Quantum bond vibrations in a C₂₂H₁₄ skeleton with five six-membered rings

In a Su–Schrieffer–Heeger model without Coulomb terms, 22 π electrons in all, each of spin ½, move on 22 carbon atoms, bonded along 1–2–3–4–5–6–7–8–9–10–11–12–13–14–1, 3–12, 6–11, 8–18–19–20–21–22–17–18, 9–15–16–17. The one-electron matrix h has −t on each of the 26 bonds, and each t is the coordinate of its own untruncated oscillator, with the potential (t − 1)²/κ and the quantum ω. In units of an unstrained bond's hopping, κ = 0.6 and ω = 0.1. Enclose the ground energy E, counted from the free oscillators' zero-point energy.

Bounds are rounded outwards (lower ones down, upper ones up), and both terms of a bond's energy are rounded so as to lower it. The tables' gaps come from the printed numbers.

At t = 1, det(x + h) = (x² − 2)²(x⁹ − 11x⁷ + 2x⁶ + 37x⁵ − 12x⁴ − 42x³ + 16x² + 14x − 6)(x⁹ − 11x⁷ − 2x⁶ + 37x⁵ + 12x⁴ − 42x³ − 16x² + 14x + 6). The occupied Hückel levels are −2.521, −2.306, −1.929, −1.659, −1.414, −1.414, −1.183, −1.070, −0.787, −0.684, −0.473, which before rounding give −30.881. A Lewis structure that doubles 1–14, 2–3, 4–5, 6–11, 7–8, 9–10, 12–13, 15–16, 17–22, 18–19, 20–21, at t = 1.6, gives E ≤ −11·2.6 = −28.6.

At any geometry the electrons' energy is at least −tr|X|, with X = h − μ, and tr|X| ≤ tr(A + XA⁻¹X)/2 for every matrix A > 0. That is quadratic in the t's, so H lies above a set of softened harmonic oscillators. For μ = 0 and a diagonal A, each atom adds −A/2. A bond gains −ct², with c the mean of 1/A on its two atoms, and its ground energy is −c/(1 − κc) + (ω/2)(√(1 − κc) − 1).
A = 2.1, as in McClelland's bound, gives E ≥ −22·1.05 − 26(0.6667 + 0.0078) = −40.637. Better, take A = 2 on the 14 atoms with two bonds and 2.4 on the eight atoms with three bonds:
eight bonds of type 2–2: c = 1/2, 1 − κc = 7/10, energy −0.7143 − 0.0082
twelve bonds of type 2–3: c = 11/24, 1 − κc = 29/40, energy −0.6322 − 0.0075
six bonds of type 3–3: c = 5/12, 1 − κc = 3/4, energy −0.5556 − 0.0067
So E ≥ −(14·2 + 8·2.4)/2 − 8·0.7225 − 12·0.6397 − 6·0.5623 = −40.4302.

From above, relaxing the bonds to t = 1 + κp, with p the bond order, moves the levels to −3.37, −3.10, −2.64, −2.28, −1.95, −1.91, −1.58, −1.44, −1.14, −0.96, −0.72, at an elastic cost of 5.672. From the unrounded levels, that determinant gives E ≤ −36.530, and mixing in states with one phonon and one electron–hole pair gives E ≤ −36.602 (30 ms). The unrounded levels' HOMO–LUMO gap goes from 0.947 to 1.448. The tables give upper minus lower bound relative to the upper bound's gain over Hückel, here 5.721. The choice A = |X|, with μ at the Fermi level, makes the inequality exact at one geometry. At the relaxed one its diagonal is 1.86, 1.80, 2.13, 1.79, 1.80, 2.13, 1.73, 2.10, 2.13, 1.73, 2.10, 2.10, 1.81, 1.85, 1.80, 1.79, 2.13, 2.10, 1.81, 1.85, 1.86, 1.80. The first two rows are worked above, and each later bound is a separate certificate with a full matrix A.
A | E ≥ | gap
a number | −40.637 | 71%
by number of bonds | −40.4302 | 67%
|X| with every t ≈ 1.36 | −36.903 | 5.3%
|X| at the relaxed geometry | −36.811 | 3.7%
optimized (9 ms) | −36.809 | 3.6%

At the relaxed geometry the comparison potential touches the true one and is convex, so for classical nuclei that geometry is the global minimum (to 10⁻⁶ in energy). The optimized A leaves frequencies of 0.71 to 0.87 times ω. Against the determinant it loses 0.279, 0.80% of that in the potential's minimum and 99.20% in zero-point energy, while the phonon admixture gains 0.072. Uncertified:
bonds | Hückel p | relaxed t | mean t in the lower bound
1–2, 21–22 | 0.70 | 1.43 | 1.42
1–14, 20–21 | 0.63 | 1.37 | 1.37
2–3, 17–22 | 0.58 | 1.35 | 1.35
3–4, 5–6, 9–15, 16–17 | 0.50 | 1.28 | 1.28
3–12, 17–18 | 0.54 | 1.34 | 1.34
4–5, 15–16 | 0.78 | 1.49 | 1.48
6–7, 9–10 | 0.61 | 1.37 | 1.37
6–11, 8–9 | 0.51 | 1.32 | 1.31
7–8, 10–11 | 0.63 | 1.38 | 1.38
8–18, 11–12 | 0.45 | 1.25 | 1.25
12–13, 18–19 | 0.59 | 1.36 | 1.35
13–14, 19–20 | 0.70 | 1.42 | 1.42

one change | range of relaxed t | E ≥, relaxed A | E ≥, optimized A | E ≤ | gap
ω = 0.03 | as above | −36.615 | −36.615 | −36.553 | 1.1%
ω = 0.3 | as above | −37.370 | −37.351 | −36.726 | 11%
ω = 0.5 | as above | −37.929 | −37.877 | −36.831 | 18%
ω = 1 | as above | −39.327 | −39.139 | −37.039 | 34%
κ = 0.1 | 1.04 to 1.08 | −31.875 | −31.875 | −31.834 | 4.3%
κ = 0.2 | 1.09 to 1.16 | −32.866 | −32.866 | −32.788 | 4.1%
κ = 0.3 | 1.13 to 1.24 | −33.855 | −33.854 | −33.742 | 3.9%
κ = 1.2 | 1.47 to 2.01 | −42.700 | −42.695 | −42.336 | 3.1%
κ = 1.5 | 1.57 to 2.29 | −45.643 | −45.636 | −45.214 | 2.9%